Cluster expansion of a lattice gas on the triangular lattice: how to share the energy among clusters

The infinite triangular lattice consists of the integer points (x, y), with metric R² = x² + xy + y². Each site has an occupation n = 0 or 1, and H = Σ V nᵢnⱼ + Σ W nᵢnⱼnₖ + Σ Y nᵢnⱼnₖnₗ − Σ μ nᵢ, counting each pair once, with couplings labelled by symmetry class. W acts on every image of the equilateral triangle (0,0), (1,0), (0,1) (2 per site). Y acts on every image of the rhombus (0,0), (1,0), (0,1), (1,1) (3 per site).

class | R² | example | pairs per site
1 | 1 | (0,0) to (1,0) | 3
2 | 3 | (0,0) to (1,1) | 3

Bound the ground-state energy per site, E₀, for (V₁, V₂, W, Y, μ) = (4, 1, −2, −1, 9), (4, 1, −1, 1, 27) and (8, 1, −2, −1, 18).

Lower bounds given as decimals are rounded down. Gaps come from the printed bounds.

With spatial averages θ = ⟨n⟩, P = ⟨nᵢnⱼ⟩, T = ⟨nᵢnⱼnₖ⟩ and U = ⟨nᵢnⱼnₖnₗ⟩, the energy per site is E = 3V₁P₁ + 3V₂P₂ + 2WT + 3YU − μθ. If a cluster's energy ε averages to E over its symmetry images, then E₀ ≥ min ε. Equal shares divide each coefficient by the number of such terms in the cluster. Optimized shares, from a linear program, move weight between terms that are congruent under the lattice's symmetries. Consistent marginals also allow differences of congruent products that are not in H, which average to zero too. Every bound is checked exactly on all states. The clusters need not be nested, and a site's letter also stands for its value.

sites | cluster | terms in θ, P₁, P₂, T, U | states up to symmetry
7 | a (1,0), b (2,0), c (0,1), d (1,1), e (2,1), f (0,2), g (1,2) | 7, 12, 6, 6, 6 | 26
8 | a (1,−1), b (0,0), c (1,0), d (2,0), e (−1,1), f (0,1), g (1,1), k (0,2) | 8, 13, 7, 6, 5 | 84
10 | a (1,−1), b (2,−1), c (0,0), d (1,0), e (2,0), f (0,1), g (1,1), k (2,1), l (0,2), m (1,2) | 10, 19, 11, 10, 11 | 312
12 | a (0,−1), b (1,−1), c (2,−1), d (−1,0), e (0,0), f (1,0), g (2,0), k (−1,1), l (0,1), m (1,1), o (−1,2), p (0,2) | 12, 24, 15, 13, 15 | 752

The 7-site cluster can be checked by hand. The table below lists its states up to symmetry, with their sums of the terms in θ, P₁, P₂, T, U, and their energies.
For (4, 1, −2, −1, 9), equal shares for (θ, P₁, P₂, T, U) are (−9/7, 1, 1/2, −2/3, −1/2), which gives ε₁ ≥ −18/7. Adding (9/56)(a + b + c + e + f + g) − (27/28)d − (1/8)(ab + ac + be + cf + eg + fg) + (1/8)(ad + bd + cd + de + df + dg), which averages to 0, gives ε₁′ ≥ −9/4.
For (4, 1, −1, 1, 27), equal shares are (−27/7, 1, 1/2, −1/3, 1/2), which gives ε₂ ≥ −99/7. Adding (25/168)(ab + ac + be + cf + eg + fg) − (25/168)(ad + bd + cd + de + df + dg), which averages to 0, gives ε₂′ ≥ −53/4.
For (8, 1, −2, −1, 18), equal shares are (−18/7, 2, 1/2, −2/3, −1/2), which gives ε₃ ≥ −87/14. Adding (17/42)(a + b + c + e + f + g) − (17/7)d − (1/6)(ab + ac + be + cf + eg + fg) + (1/6)(ad + bd + cd + de + df + dg), which averages to 0, gives ε₃′ ≥ −5.

abcdefg | sums of its terms | 42ε₁ | 24ε₁′ | 42ε₂ | 168ε₂′ | 42ε₃ | 6ε₃′
0000000 | 0, 0, 0, 0, 0 | 0 | 0 | 0 | 0 | 0 | 0
0000001 | 1, 0, 0, 0, 0 | −54 | −27 | −162 | −648 | −108 | −13
0000011 | 2, 1, 0, 0, 0 | −66 | −33 | −282 | −1103 | −132 | −15
0000110 | 2, 0, 1, 0, 0 | −87 | −42 | −303 | −1212 | −195 | −23
0000111 | 3, 2, 1, 0, 0 | −57 | −27 | −381 | −1474 | −135 | −14
0001000 | 1, 0, 0, 0, 0 | −54 | −54 | −162 | −648 | −108 | −30
0001001 | 2, 1, 0, 0, 0 | −66 | −54 | −282 | −1153 | −132 | −30
0001011 | 3, 3, 0, 1, 0 | −64 | −49 | −374 | −1521 | −100 | −23
0001110 | 3, 2, 1, 0, 0 | −57 | −42 | −381 | −1574 | −135 | −27
0001111 | 4, 5, 1, 2, 1 | −62 | −44 | −424 | −1721 | −68 | −16
0010100 | 2, 0, 0, 0, 0 | −108 | −54 | −324 | −1296 | −216 | −26
0010101 | 3, 1, 1, 0, 0 | −99 | −48 | −423 | −1667 | −219 | −25
0010111 | 4, 3, 2, 0, 0 | −48 | −21 | −480 | −1845 | −138 | −13
0011100 | 3, 2, 0, 0, 0 | −78 | −54 | −402 | −1658 | −156 | −30
0011101 | 4, 4, 1, 1, 0 | −55 | −37 | −473 | −1942 | −103 | −20
0011111 | 5, 7, 2, 3, 2 | −60 | −39 | −474 | −1921 | −36 | −9
0110001 | 3, 0, 3, 0, 0 | −99 | −45 | −423 | −1692 | −261 | −30
0110011 | 4, 2, 3, 0, 0 | −69 | −30 | −501 | −1954 | −201 | −21
0110110 | 4, 2, 2, 0, 0 | −90 | −42 | −522 | −2038 | −222 | −24
0110111 | 5, 4, 4, 0, 0 | −18 | −3 | −558 | −2132 | −120 | −9
0111001 | 4, 3, 3, 0, 0 | −27 | −18 | −459 | −1911 | −117 | −21
0111011 | 5, 6, 3, 2, 1 | −32 | −20 | −502 | −2058 | −50 | −10
0111110 | 5, 6, 2, 2, 0 | −32 | −20 | −544 | −2226 | −50 | −10
0111111 | 6, 9, 4, 4, 3 | −37 | −22 | −503 | −2037 | 17 | 1
1110111 | 6, 6, 6, 0, 0 | 54 | 36 | −594 | −2226 | −18 | 6
1111111 | 7, 12, 6, 6, 6 | −42 | −24 | −462 | −1848 | 84 | 12

For (4, 1, −2, −1, 9), take particles only at (0,0), with periods (2,0), (0,2) (4-site 2×2 cell). Its moments (θ, P₁, P₂, T, U) are (1/4, 0, 0, 0, 0), so E₀ ≤ −9/4. The table gives a lowest state of each cluster under equal shares, and its lower bounds. Gaps, in brackets, are relative to the ordering energy (a uniformly random configuration’s energy minus this one’s), −23/16 + 9/4 = 13/16. Consistent marginals gain nothing over optimized shares on these clusters.

sites | lowest state | equal | optimized
7 | 0010100 | −18/7 (40%) | −9/4
8 | 10011001 | −51/14 (171%) | −9/4
10 | 0110000110 | −168/55 (99%) | −9/4
12 | 101100100011 | −3 (92%) | −9/4

So E₀ = −9/4. On 7 sites equal shares pick 0010100, which, averaged over the cluster's symmetries, gives ⟨d⟩ = 0 but ⟨a⟩ = 1/3, although these are congruent.

For (4, 1, −1, 1, 27), take vacancies only at (0,0), with periods (2,0), (0,2) (4-site 2×2 cell). Its moments are (3/4, 1/2, 1/2, 1/4, 0), so E₀ ≤ −53/4. Gaps, in brackets, are relative to the ordering energy, −157/16 + 53/4 = 55/16. Consistent marginals gain nothing over optimized shares on these clusters.

sites | lowest state | equal | optimized
7 | 1110111 | −99/7 (26%) | −53/4
8 | 11011011 | −15.272 (59%) | −53/4
10 | 1110110111 | −14.639 (40%) | −53/4
12 | 111100110111 | −291/20 (38%) | −53/4

So E₀ = −53/4. On 7 sites equal shares pick 1110111, which gives ⟨ad⟩ = 0 but ⟨ab⟩ = 1.

For (8, 1, −2, −1, 18), take particles only where x − y ≡ 0 mod 3 (3-site √3×√3 cell). Its moments are (1/3, 0, 1/3, 0, 0), so E₀ ≤ −5. Gaps, in brackets, are relative to the ordering energy, −47/16 + 5 = 33/16. Consistent marginals gain nothing over optimized shares on these clusters.

sites | lowest state | equal | optimized
7 | 0110001 | −87/14 (59%) | −5
8 | 10011001 | −57/7 (152%) | −5
10 | 0110000110 | −366/55 (80%) | −5
12 | 010100100011 | −61/10 (53%) | −5

So E₀ = −5.

The linear programs for the two largest clusters took 0.2 s on 10 sites and 0.6 s on 12 sites.